Heisenberg network of six spins with a mode that reaches one spin

With Pauli matrices X, Y, Z, and no cut-off on the quanta, whose energy is the unit,
H = h + a†a + gV(a + a†), g = 2,
h = 0.25(Z₁ + Z₂ + Z₃ + Z₄ + Z₅ + Z₆) + 0.5(X₁X₂ + Y₁Y₂ + Z₁Z₂ + X₁X₅ + Y₁Y₅ + Z₁Z₅ + X₂X₃ + Y₂Y₃ + Z₂Z₃ + X₂X₄ + Y₂Y₄ + Z₂Z₄ + X₂X₅ + Y₂Y₅ + Z₂Z₅ + X₂X₆ + Y₂Y₆ + Z₂Z₆ + X₃X₄ + Y₃Y₄ + Z₃Z₄ + X₃X₅ + Y₃Y₅ + Z₃Z₅ + X₄X₅ + Y₄Y₅ + Z₄Z₅ + X₅X₆ + Y₅Y₆ + Z₅Z₆),
V = Z₆.
Enclose the lowest energy E.

Bounds, which may include a small safety margin, are rounded outwards (lower ones down, upper ones up). Gaps come from the printed numbers.

h has the lowest level −5.500. With |A|² = A†A, dropping |a + gV|² leaves h − 4V² ≥ −9.500, where
V² = 1.
The bound ignores the commutators
C = [h, V] = −i(X₂Y₆ − Y₂X₆ + X₅Y₆ − Y₅X₆),
D = [V, C] = −2(X₂X₆ + Y₂Y₆ + X₅X₆ + Y₅Y₆),
C†C = 4 + 2(X₂X₅ + Y₂Y₅ − Z₂Z₆ − Z₅Z₆).

Eigenstates have ⟨[H, Va]⟩ = ⟨(C − V)a − gV²⟩ = 0. Adding cg times this and its adjoint turns the square into |a + g(1 − c)V − gcC|², and leaves h − g²[(1 + c²)V² − c(1 − c)D + c²C†C]. Its lowest level, a lower bound on E for any c, is at least −9.261 at c = 0.02, −9.181 at 0.03, −9.108 at 0.05, −9.441 at 0.1 and −10.316 at 0.15 (near the best of eleven values tried, 20 ms in all). For c = 0.05 the operator is
h − 4.01V² + 0.19D − 0.01C†C = −4.05 + 0.25(Z₁ + Z₂ + Z₃ + Z₄ + Z₅ + Z₆) + 0.5(X₁X₂ + Y₁Y₂ + Z₁Z₂ + X₁X₅ + Y₁Y₅ + Z₁Z₅ + X₂X₃ + Y₂Y₃ + Z₂Z₃ + X₂X₄ + Y₂Y₄ + Z₂Z₄ + Z₂Z₅ + X₃X₄ + Y₃Y₄ + Z₃Z₄ + X₃X₅ + Y₃Y₅ + Z₃Z₅ + X₄X₅ + Y₄Y₅ + Z₄Z₅) + 0.48(X₂X₅ + Y₂Y₅) + 0.12(X₂X₆ + Y₂Y₆ + X₅X₆ + Y₅Y₆) + 0.52(Z₂Z₆ + Z₅Z₆).

The adiabatic bound works with the coordinate q = (a + a†)/2 instead. The zero-point energy of an oscillator of frequency κ gives a†a ≥ (1 − κ²)q² − (1 − κ)/2, and what is left can be minimized at each q. The lowest level of h + 4qV is concave in q, so it lies above its chords, and its slope is at most 4 in size. At q = −2.4, −2, …, 2.4 it is at least −13.672, −12.086, −10.505, −8.933, −7.38, −5.869, −5.501, −6.869, −8.38, −9.933, −11.505, −13.086, −14.672. With κ = 0.05 the worst piece is −5.181 − 3.9525q + 0.9975q² − 0.475, at q ≈ 1.981, so E ≥ −9.572. A finer and wider grid gives −9.571 at κ = 0.05, and a coherent state at q = 2 gives E ≤ −9.085.

Ritz gives −6.815 with 1 quantum, −7.621 with 2, −8.497 with 4, −9.033 with 8 and −9.0900188 with 16. From below, E ≥ x if every 64×64 pivot Fₙ = h + n − x − (n + 1)g²VFₙ₊₁⁻¹V is positive, where a completed square shows Fₙ ≥ n/2 for large n. With that and Ritz at 37 quanta, E is in [−9.0900282, −9.0900281] (0.2 s). Relative to the shift from h's level (≈ 3.59) the gaps are 11% (square), 0.50% (commutator) and 13% (adiabatic).

uncertified means | h | D | C†C
lowest level at c = 0 | −5.50 | 3.60 | 7.60
at c = 0.05 | −5.23 | 1.12 | 7.49
Ritz state, with ⟨a†a⟩ ≈ 3.9 | −5.17 | 0.81 | 7.49

As g varies, with the lower bounds on the left:
g | square | commutator (c) | adiabatic (κ) | E | coherent state
0.5 | −5.750 | −5.688 (0.15) | −5.954 (0.6) | [−5.671, −5.670] | −5.654
1 | −6.500 | −6.301 (0.1) | −6.677 (0.25) | [−6.265, −6.264] | −6.243
1.5 | −7.750 | −7.451 (0.1) | −7.863 (0.1) | [−7.402, −7.401] | −7.390
2 | −9.500 | −9.108 (0.05) | −9.571 (0.05) | [−9.091, −9.090] | −9.085
3 | −14.500 | −14.059 (0.03) | −14.534 (0.05) | [−14.038, −14.037] | −14.035
4 | −21.500 | −21.080 (0.01) | −21.517 (0) | [−21.017, −21.016] | −21.016